The mixture A₆B₅ in a one-dimensional trap, with contact forces

Six bosons A of mass 1 and five bosons B of mass 2 move in ℝ, each with p²/2m + ½mx² (ħ = ω = 1). A pair at distance r has V = 0 for AA, V = 0.4δ(r) for AB and V = 0.1δ(r) for BB. E is the ground-state energy.

Bounds, including those on the pairs' levels, are rounded outwards (lower ones down, upper ones up). The gap and percentages come from the printed numbers.

The total mass is 6 + 10 = 16. Post's identity makes H − 1/2 a sum of pair terms ½wp² + ½kr² + V, with k = mm′/16 and w = (m + m′)²/(16mm′). For gδ(r) the lowest level is η√(wk), where 2Γ(¾ − η/2)/Γ(¼ − η/2) = −γ and γ = g/(w³k)^¼.
pair | number | k | w | √(wk) | γ | η | level ≥
AA | 15 | 1/16 | 1/4 | 0.1250 | 0 | 0.5000 | 0.0625
AB | 30 | 1/8 | 9/32 | 0.1875 | 1.742 | 1.0457 | 0.1960
BB | 10 | 1/4 | 1/4 | 0.2500 | 0.4000 | 0.6938 | 0.1734
So E ≥ 0.5 + 15 × 0.0625 + 30 × 0.1960 + 10 × 0.1734 = 9.0515.

The internal kinetic energy of A₆ and B₅ can be reshared, since any normalized mix of pᵢ − P/N, pⱼ − P′/N′ and two species' relative momentum is conjugate to r, with P and P′ their total momenta. A share s from N bosons of total mass M gives like pairs w = 4s/M, and n unlike pairs √w = Σ√(s(N − 1)²/Mn) + √((M + M′)²/16MM′n). A gives 0.3 (was 3/8) to AA and 0.7 (was 5/8) to AB; B gives 0.51 (was 3/8) to AB and 0.49 (was 5/8) to BB (10 ms to optimize).
pair | w, rounded down | √(wk) | γ | η | level ≥
AA | 0.3 × 2/3 ≥ 0.20000 | 0.1118 | 0 | 0.5000 | 0.0559
AB | [√(0.7 × 5/36) + √(0.51 × 4/75) + √(2/225)]² ≥ 0.32605 | 0.2019 | 1.559 | 1.0147 | 0.2048
BB | 0.49 × 2/5 ≥ 0.19600 | 0.2214 | 0.48009 | 0.7258 | 0.1606
Now E ≥ 0.5 + 15 × 0.0559 + 30 × 0.2048 + 10 × 0.1606 = 9.0885.

From above take exp(−½Σar²), with a = 0.076 for AA, 0.044 for AB and 0.23 for BB. A pair has ⟨r²⟩ = (1/2)R and ⟨δ⟩ = 1/√(πR), where R is its resistance in a network of conductances a. Modes within A have stiffness 6 × 0.076 + 5 × 0.044 = 0.676 and within B have stiffness 6 × 0.044 + 5 × 0.23 = 1.414. Energies are rounded up.
pair | R | (1/4)a(1/m + 1/m′) | (1/4)kR | ⟨V⟩ | all such pairs
AA | 2/0.676 ≈ 2.959 | 0.0380 | 0.0463 | 0 | 1.2645
AB | (5/6)/0.676 + (4/5)/1.414 + 1/1.320 ≈ 2.556 | 0.0165 | 0.0799 | 0.1412 | 7.1280
BB | 2/1.414 ≈ 1.41443 | 0.0575 | 0.0885 | 0.0475 | 1.9350
With the centre of mass, E ≤ 10.8275.

So 9.0885 ≤ E ≤ 10.8275. The gap 1.7390 is 37% of the trial state's Σ|⟨V⟩| = 4.71, and resharing closed 2% of Post's. Gaussians of the unrounded widths overshoot the reshared levels by totals of 0.1095 for AA, 1.4457 for AB and 0.1004 for BB, leaving 0.0834 for the trial state's extra kinetic energy and rounding.

Changing only AB gives:
V for AB | A's share to AB | Post | reshared | upper
−0.4δ(r) | 0.958 | −4.953 | −2.477 | −0.416
0.2δ(r) | 0.6 | 7.992 | 7.990 | 8.583
0.8δ(r) | 0.81 | 10.053 | 10.262 | 14.640